Ground-state bootstrap of a Kerr oscillator with two- and four-photon driving

A bosonic mode a has, with no cut-off on the number of quanta,
  H = a†²a² + a†a − 0.5(a†² + a²) − 0.25(a†⁴ + a⁴).
Bound its lowest eigenvalue E₀ on both sides.

Bounds, including derived ones, are rounded outwards (lower ones down, upper ones up). Widths and growth factors come from the printed numbers, and keep two significant digits.

Means are taken in a ground state, averaged over a → −a and complex conjugation, so they are real. The equation of motion is
  [a, H] = −a†³ + 2a†a² − a† + a
For y(m, n) = ⟨a†ᵐaⁿ⟩, stationarity is the recursion
  n y(m + 3, n − 1) + 2(m − n) y(m + 1, n + 1) − m y(m − 1, n + 3) + 1.5n(n − 1) y(m + 2, n − 2) + n y(m + 1, n − 1) + (m − n)(m + n) y(m, n) − m y(m − 1, n + 1) − 1.5m(m − 1) y(m − 2, n + 2) + n(n − 2)(n − 1) y(m + 1, n − 3) + 0.5n(n − 1) y(m, n − 2) − 0.5m(m − 1) y(m − 2, n) − m(m − 2)(m − 1) y(m − 3, n + 1) + 0.25n(n − 3)(n − 2)(n − 1) y(m, n − 4) − 0.25m(m − 3)(m − 2)(m − 1) y(m − 4, n) = 0
Some of its first cases, as ⟨[O, H]⟩ = 0, are
  O = a²: 2⟨a†a³⟩ + ⟨a²⟩ − 2⟨a†a⟩ − 1 = 0
  O = a†a³: ⟨a⁶⟩ + ⟨a†²a⁴⟩ + ⟨a⁴⟩ − ⟨a†a³⟩ − 3⟨a†²a²⟩ − 6⟨a²⟩ − 3⟨a†a⟩ = 0
  O = a⁴: 8⟨a†a⁵⟩ − 4⟨a†³a³⟩ + 16⟨a⁴⟩ − 4⟨a†a³⟩ − 18⟨a†²a²⟩ − 6⟨a²⟩ − 24⟨a†a⟩ − 6 = 0
  O = a†a⁵: ⟨a⁸⟩ + 8⟨a†²a⁶⟩ − 5⟨a†⁴a⁴⟩ + ⟨a⁶⟩ + 24⟨a†a⁵⟩ − 5⟨a†²a⁴⟩ − 30⟨a†³a³⟩ − 10⟨a†a³⟩ − 60⟨a†²a²⟩ − 30⟨a†a⟩ = 0
No operator lowers the ground energy, so ⟨O†[H, O]⟩ ≥ 0:
  O = a: ⟨a⁴⟩ − 2⟨a†²a²⟩ + ⟨a²⟩ − ⟨a†a⟩ ≥ 0
  O = a†: −⟨a⁴⟩ + 2⟨a†²a²⟩ − ⟨a²⟩ + 5⟨a†a⟩ + 1 ≥ 0
  O = a†a: 4⟨a⁴⟩ + 2⟨a²⟩ ≥ 0
  O = a²: 2⟨a†a⁵⟩ − 4⟨a†³a³⟩ + 3⟨a⁴⟩ + 2⟨a†a³⟩ − 4⟨a†²a²⟩ + ⟨a²⟩ ≥ 0
  O = a†²: −2⟨a†a⁵⟩ + 4⟨a†³a³⟩ − 7⟨a⁴⟩ − 2⟨a†a³⟩ + 28⟨a†²a²⟩ − 5⟨a²⟩ + 40⟨a†a⟩ + 8 ≥ 0

For a short certificate, H equals −0.365 + Σ v†Gv, where the positive pivots of G's Gaussian elimination show that it is a sum of squares:
  v = (a², a†², 1), G = [0.9328, −0.25, −0.334; −0.25, 0.0672, 0.089; −0.334, 0.089, 0.1256], pivots ≈ 0.93, 2.0×10⁻⁴, 0.0047
    v†Gv = −0.25(a†⁴ + a⁴) + a†²a² − 0.245(a†² + a²) + 0.2688a†a + 0.26
  v = (a, a†), G = [0.6262, −0.255; −0.255, 0.105], pivots ≈ 0.63, 0.0012
    v†Gv = −0.255(a†² + a²) + 0.7312a†a + 0.105
So E₀ ≥ −0.365.

By themselves, squares O†O with O above degree 2 add nothing, since their leading terms can't cancel. They count in the rows that impose both ⟨O†O⟩ ≥ 0 and ⟨O†[H, O]⟩ ≥ 0. The table has the least and greatest ⟨H⟩ that the constraints allow, for all O up to a degree, from exactly checked semidefinite duals. The width between them is relative to 0.353, the best upper bound's gain over the best coherent state, whose energy is about 0.

constraints | free moments | lower | upper | width | seconds
squares only | 5 | −0.3575 | none | — | 0.01
both, degree 2 | 6 | −0.3575 | 0.006 | 1.0 | 0.02
both, degree 3 | 8 | −0.35319 | −0.317 | 0.10 | 0.04
both, degree 4 | 10 | −0.35293017 | −0.352908 | 6.3×10⁻⁵ | 0.05
both, degree 5 | 12 | −0.352929554 | −0.352929553 | 2.8×10⁻⁹ | 0.08

A trial state with 70 oscillator states gives E₀ ≤ −0.352929553. With constraints left out at degree 4, each bound's distance from the opposite end of the best interval, [−0.352929554, −0.352929553], grows by the factor in brackets:

restriction | lower | upper
O above degree 2 only annihilates | −0.3553 (×3800) | −0.014 (×16000)
O above degree 2 has at most one creation operator | −0.3544 (×2400) | −0.026 (×15000)
⟨O†[H, O]⟩ ≥ 0 only to degree 3, stationarity kept | −0.35293018 (×1.0) | −0.352908 (×1.0)
⟨O†O⟩ only to degree 3 | −0.352976 (×75) | −0.332 (×970)

With ⟨H⟩ at most the trial state's energy, the constraints bound other means, beside uncertified values.

mean of | certified at degree 4 | an optimum with squares only
a†a | [0.22226, 0.22227] | 0.20
a†²a² | [0.46197, 0.46198] | 0.45
a†² + a² | [1.03093, 1.03095] | 0.98

The vacuum gives E₀ ≤ 0. On the Fock states |0⟩, |2⟩, |4⟩, |6⟩, |8⟩,
  H = [0, −0.5√2, −0.5√6, 0, 0; −0.5√2, 4, −√3, −1.5√10, 0; −0.5√6, −√3, 16, −0.5√30, −√105; 0, −1.5√10, −0.5√30, 36, −√14; 0, 0, −√105, −√14, 64],
and the vector (1, 0.26, 0.12, 0.05, 0.02) gives E₀ ≤ −0.337. The ratio ⟨a†²a²⟩/⟨a†a⟩² is in [9.3508, 9.3520], so the quanta are bunched. The variance of i(a† − a) is in [0.4135, 0.4137], below the vacuum's 1.